Ground-state bootstrap of an anharmonic well in a magnetic field

A spinless particle of unit mass and charge moves in ℝ², with ħ = 1, in a uniform field B = 0.5 across the plane. H = ½(p − A)² + V, with A = ½B(−y, x) and
  V = 0.25(x² − 1)² + 0.5y² + 0.25x²y².
Bound the ground energy E₀ on both sides.

Bounds, including those on trial energies, are rounded outwards (lower ones down, upper ones up). Widths, growth factors and percentages come from the printed numbers, and keep two significant digits.

Expanded,
  H = 0.5p_x² + 0.5p_y² − 0.25xp_y + 0.25yp_x + 0.25x⁴ + 0.25x²y² − 0.46875x² + 0.53125y² + 0.25.
Means are averaged over the symmetries (x, y) → (−x, −y); y → −y with complex conjugation. The equations of motion are
  i[H, x] = p_x + 0.25y
  i[H, y] = p_y − 0.25x
  i[H, p_x] = 0.25p_y − x³ − 0.5xy² + 0.9375x
  i[H, p_y] = −0.25p_x − 0.5x²y − 1.0625y
and stationarity gives
  O = xy: ⟨xp_y⟩ + ⟨yp_x⟩ − 0.25⟨x²⟩ + 0.25⟨y²⟩ = 0
  O = xp_x: (16⟨p_x²⟩ + 4⟨xp_y⟩ + 4⟨yp_x⟩ − 16⟨x⁴⟩ − 8⟨x²y²⟩ + 15⟨x²⟩)/16 = 0
  O = yp_y: (16⟨p_y²⟩ − 4⟨xp_y⟩ − 4⟨yp_x⟩ − 8⟨x²y²⟩ − 17⟨y²⟩)/16 = 0
No operator lowers the ground energy, so ⟨O†[H, O]⟩ ≥ 0:
  O = x − iy: −⟨xp_y⟩ + ⟨yp_x⟩ + 0.25⟨x²⟩ + 0.25⟨y²⟩ + 1 ≥ 0
  O = p_x + ip_y: (−4⟨p_x²⟩ − 4⟨p_y²⟩ + 16⟨x³p_y⟩ − 8⟨x²yp_x⟩ + 8⟨xy²p_y⟩ − 15⟨xp_y⟩ − 17⟨yp_x⟩ + 28⟨x²⟩ + 4⟨y²⟩ + 1)/16 ≥ 0
  O = p_x − ip_y: (4⟨p_x²⟩ + 4⟨p_y²⟩ − 16⟨x³p_y⟩ + 8⟨x²yp_x⟩ − 8⟨xy²p_y⟩ + 15⟨xp_y⟩ + 17⟨yp_x⟩ + 28⟨x²⟩ + 4⟨y²⟩ + 1)/16 ≥ 0
  O = p_x − ix: (−32⟨p_x²⟩ + 8⟨xp_y⟩ − 8⟨yp_x⟩ − 32⟨x⁴⟩ − 16⟨x²y²⟩ + 78⟨x²⟩ + 8⟨y²⟩ + 1)/32 ≥ 0
  O = p_y − iy: (−32⟨p_y²⟩ + 8⟨xp_y⟩ − 8⟨yp_x⟩ − 16⟨x²y²⟩ + 8⟨x²⟩ − 34⟨y²⟩ + 33)/32 ≥ 0
Products of x and p are Weyl-ordered.

The lowest Landau level and V ≥ 0 give E₀ ≥ 0.25. With mixed moments, H equals 0.6 + 0.25x²y² + Σ v†Gv, where the positive pivots of G's Gaussian elimination show that it is a sum of squares:
  v = (x², 1), G = [0.25, −0.284375; −0.284375, 0.35], pivots ≈ 0.25, 0.027
    v†Gv = 0.25x⁴ − 0.56875x² + 0.35
  v = (p_y, ip_x, iy, x), G = [0.5, −0.2, −0.5, −0.125; −0.2, 0.5, 0.125, 0.2; −0.5, 0.125, 0.53125, 0.1; −0.125, 0.2, 0.1, 0.1], pivots ≈ 0.50, 0.42, 0.018, 0.015
    v†Gv = 0.5p_x² + 0.5p_y² − 0.25xp_y + 0.25yp_x + 0.1x² + 0.53125y² − 0.7
So E₀ ≥ 0.6.

By themselves, squares O†O with O above weight 2 add nothing, since their leading terms can't cancel. They count in the rows that impose both ⟨O†O⟩ ≥ 0 and ⟨O†[H, O]⟩ ≥ 0. The weights are 1 for x and y and 2 for each momentum. The table has the least and greatest ⟨H⟩ that the constraints allow, for all O up to a weight, from exactly checked semidefinite duals. The width between them is relative to E₀ − min V ≈ 1.00.

constraints | free moments | lower | upper | width | seconds
squares only | 9 | 0.656 | none | — | 0.06
both, weight 2 | 7 | 0.656 | 1.308 | 0.65 | 0.09
both, weight 3 | 15 | 0.9951 | 1.046 | 0.051 | 0.1
both, weight 4 | 24 | 0.999909 | 1.00035 | 4.4×10⁻⁴ | 0.3
both, weight 5 | 39 | 0.99993339 | 0.99993445 | 1.1×10⁻⁶ | 1

A trial state with 46 oscillator states a mode gives E₀ ≤ 0.99993353. With constraints left out at weight 4, each bound's distance from the opposite end of the best interval, [0.99993339, 0.99993353], grows by the factor in brackets:

restriction | lower | upper
momenta appear in no product | 0.9911 (×360) | 1.204 (×490)
no product of two momenta | 0.99966 (×11) | 1.0010 (×2.6)
no O above weight 2 mixes variables | 0.9951 (×200) | 1.017 (×41)
⟨O†[H, O]⟩ ≥ 0 only to weight 3, stationarity kept | 0.9951 (×200) | 1.046 (×110)
⟨O†O⟩ only to weight 3 | 0.9983 (×67) | 1.018 (×43)

With ⟨H⟩ at most the trial state's energy, the constraints bound other means, beside uncertified values.

mean of | certified at weight 4 | an optimum with squares only
L = xp_y − yp_x | [0.00790, 0.00805] | 0.073
x² + y² | [1.02786, 1.02866] | 1.63
x² − y² | [0.16912, 0.17013] | 0.69
(x² + y²)² | [1.9370, 1.9386] | not fixed

The trial states (x + iy)ᵐ exp(−(x² + y²)/4v) have energies
  m = 0: 0.25/v + 0.25 + 0.0625v + v² ≤ 1.031 at v = 0.49
  m = 1: 0.5/v + 0.125v + 3v² ≤ 1.772 at v = 0.43
At B = 0, weight 4 and a trial state put the ground energy in [0.968389, 0.968419], so the diamagnetic shift is in [0.0315143, 0.0315446]. Keeping the zero-field state adds B²⟨x² + y²⟩/8 ≈ 0.03284, which is 4.1% above the shift's upper bound. In other fields, at weight 4:

B | E₀ | ⟨xp_y − yp_x⟩
0.25 | [0.97634, 0.97700] | [0.0037, 0.0041]
0.75 | [1.03825, 1.03856] | [0.0126, 0.0132]
1 | [1.09013, 1.09033] | [0.0184, 0.0190]